Exactly solvable pieces for the SU(3) Heisenberg model on the rhombohedral lattice, J = (2/3, 1)

SU(3) spins, each with three colours, sit on the infinite rhombohedral lattice (triangular layers in ABC stacking). Its 3D cell has one site (A), and A(1,−1,0) is A shifted by (1,−1,0) cells. Each cell's six bonds form two symmetry classes:
class 1, J₁ = 2/3: A–A(1,−1,0), A–A(1,0,1), A–A(0,1,1) (in a layer, making sheets)
class 2, J₂ = 1: A–A(1,0,0), A–A(0,1,0), A–A(0,0,1) (between layers, making a connected net)
H = Σ J Pᵢⱼ counts each bond once, and Pᵢⱼ swaps two sites' colours. Bound the ground-state energy per site, e.

Decimal bounds are rounded outwards (lower ones down, upper ones up). Gaps and percentages come from the printed numbers.

Let pₖ be the mean of ⟨P⟩ over class k. The classes have 3 and 3 bonds per site, so e = 2p₁ + 3p₂. An operator inequality on a small piece, averaged over its symmetry copies, constrains p₁ and p₂ in any state. Minimizing e under such constraints gives a lower bound. A piece's sites are numbered as listed. The sum C of all swaps within a set equals Σ (column − row) over the boxes of its Young diagram, which has at most three rows, and subsets' diagrams combine by the Littlewood–Richardson rule. Diagrams are given by row lengths, in the order of the C terms.

Single bonds allow −1 ≤ p₁, p₂ ≤ 1, so e ≥ −5, with the optimum p = (−1, −1).

Stars.
(a) On the six-arm star {A, A(1,0,0), A(−1,0,0), A(0,1,0), A(0,−1,0), A(0,0,1), A(0,0,−1)}, P₁₂+P₁₃+P₁₄+P₁₅+P₁₆+P₁₇ = C(1…7) − C(2…7) has minimum −2, at [3,3,1] [3,3] (C = 1, 3), [4,2,1] [4,2] (C = 3, 5) and [5,1,1] [5,1] (C = 7, 9), and next −1. Its six bonds of class 2 give 6p₂ ≥ −2, which the last optimum's −6 violates.
(b) On the twelve-arm star {A, A(1,0,0), A(−1,0,0), A(0,1,0), A(0,−1,0), A(0,0,1), A(0,0,−1), A(1,−1,0), A(−1,1,0), A(1,0,1), A(−1,0,−1), A(0,1,1), A(0,−1,−1)}, P₁₂+P₁₃+P₁₄+P₁₅+P₁₆+P₁₇+P₁₈+P₁₉+P₁,₁₀+P₁,₁₁+P₁,₁₂+P₁,₁₃ = C(1…13) − C(2…13) has minimum −2, at [6,6,1] [6,6] (C = 22, 24), [7,5,1] [7,5] (C = 24, 26), [8,4,1] [8,4] (C = 28, 30) and others, and next −1. Its six class-1 and six class-2 bonds give 6p₁ + 6p₂ ≥ −2, which the last optimum's −12 violates.
By (a) and (b), e = (1/6)(6p₂) + (1/3)(6p₁ + 6p₂) ≥ −1/3 − 2/3 = −1, now at p = (0, −1/3).

Simplices.
(c) On the tetrahedron {A, A(1,0,0), A(0,1,0), A(0,0,−1)}, P₁₂+P₁₃+P₁₄+P₂₃+P₂₄+P₃₄ = C(1…4) has minimum −2, at [2,1,1], and next 0, at [2,2]. Its bonds 2–3, 2–4, 3–4 (class 1) and 1–2, 1–3, 1–4 (class 2) give 3p₁ + 3p₂ ≥ −2, which the last optimum's −1 satisfies.
They gain nothing, as p = (0, −1/3) still satisfies all 3 inequalities kept for these pieces. The others are 3p₁ ≥ −3, from equal weights on the triangle {A, A(1,−1,0), A(0,−1,−1)}; and p₁ + 2p₂ ≥ −3, from equal weights on the triangle {A, A(1,0,0), A(0,0,−1)}.

Complete multipartite pieces.
(d) On the square {A, A(1,1,0), A(1,0,0), A(0,1,0)} (opposite corners first), P₁₃+P₁₄+P₂₃+P₂₄ = C(1…4) − C(3,4) − C(1,2) has minimum −2, at [2,1,1] [2] [1,1] (C = −2, 1, −1) and [2,2] [2] [2] (C = 0, 1, 1), up to swapping like groups of sites, and next 0, for example at [2,1,1] [1,1] [1,1] (C = −2, −1, −1). Its four bonds of class 2 give 4p₂ ≥ −2, which the last optimum's −4/3 satisfies.
They gain nothing, as p = (0, −1/3) still satisfies all 7 inequalities kept for these pieces. The others aren't listed here.

Pieces with weighted inner bonds gain nothing, as p = (0, −1/3) still satisfies all 63 inequalities kept for these pieces, which aren't listed here.

Trial states give upper bounds.
A group of n sites, antisymmetrized in n colours, has P = −1 inside. Between groups of n and m sites with s colours in common, ⟨P⟩ = s/(nm).
Colour {A, A(1,0,0)} with 1,2 and {A(0,0,1)} with 3, and repeat by (1,0,1), (1,−1,−1) and (0,1,−1). Then p₁ = (4 × 0 + 4 × 1/2 + 1)/9 = 1/3 and p₂ = (−1 + 6 × 0 + 2 × 1/2)/9 = 0, so e ≤ 2/3 < 0.6667.
Colour {A, A(0,−1,0), A(0,0,1)} with 1,2,3, and repeat by (1,0,0), (1,−1,1) and (0,1,2). Then p₁ = (−1 + 8 × 1/3)/9 = 5/27 and p₂ = (2 × (−1) + 7 × 1/3)/9 = 1/27, so e ≤ 13/27 < 0.4815.
Random colours have e = 5/3, and the second state gains 32/27 on that.

Each row keeps the pieces above it, except in the last column. Gaps run from the exact fractions above to the 13/27 of the second state, relative to that gain.
pieces added | inequalities kept for these pieces (the strongest for each left side) | e ≥ | gap | e ≥ from these and single bonds
single bonds | 4 | −5.0000 | 463% | −5.0000
stars | 7 | −1.0000 | 125% | −1.0000
simplices | 3 | −1.0000 | 125% | −2.3334
complete multipartite pieces | 7 | −1.0000 | 125% | −1.7500
pieces with weighted inner bonds | 63 | −1.0000 | 125% | −1.3077
The last column also rests on:
  4p₁ + 5p₂ ≥ −3, from equal weights on the complete multipartite graph of 1 + 1 + 4 sites {A, A(1,0,0), A(0,1,0), A(0,0,−1), A(1,−1,0), A(1,0,1)}
  12p₁ + 10p₂ ≥ −6, from weights 4 (1–2), 2 (1–3, 1–4, 1–5, 1–6, 2–3, 2–4, 2–5, 2–6) and 1 (3–4, 5–6) on the 6-site piece {A, A(1,−1,0), A(1,0,0), A(1,0,1), A(0,−1,0), A(0,−1,−1)}
  6p₁ + 18p₂ ≥ −6, from weights 3 (1–2, 1–3, 1–4, 1–5, 1–6, 1–7) and 1 (2–3, 2–4, 3–4, 5–6, 5–7, 6–7) on the 7-site piece {A, A(1,0,0), A(0,1,0), A(0,0,−1), A(−1,0,0), A(0,−1,0), A(0,0,1)}
  for simplices, e = p₂ + (2/3)(3p₁ + 3p₂) ≥ −1 − 4/3 = −7/3
  for complete multipartite pieces, e = (1/8)(4p₂) + (1/2)(4p₁ + 5p₂) ≥ −1/4 − 3/2 = −7/4
  for pieces with weighted inner bonds, e = (3/26)(12p₁ + 10p₂) + (4/39)(6p₁ + 18p₂) ≥ −9/13 − 8/13 = −17/13
Of the inequalities kept in all rows together, 71 aren't printed above, as no bound in the table needs them.

So −1.0000 ≤ e ≤ 0.4815. The second state leaves slack 20/9 in (a) and 10/3 in (b). Multiplied by 1/6 and 1/3, that is 25% and 75% of the gap of 40/27. With e ≤ 13/27, single bonds and the lettered inequalities force p₁ ≤ 0.741; −0.334 ≤ p₂ ≤ 0.828.

Varying J₁ alone also uses:
  6p₁ ≥ −2, from equal weights on the six-arm star {A, A(1,−1,0), A(−1,1,0), A(1,0,1), A(−1,0,−1), A(0,1,1), A(0,−1,−1)}
The bound is then a broken line:
J₁ | optimal p | e ≥
0 to 1 | (0, −1/3) | −1
1 to 2 | (−1/3, 0) | −J₁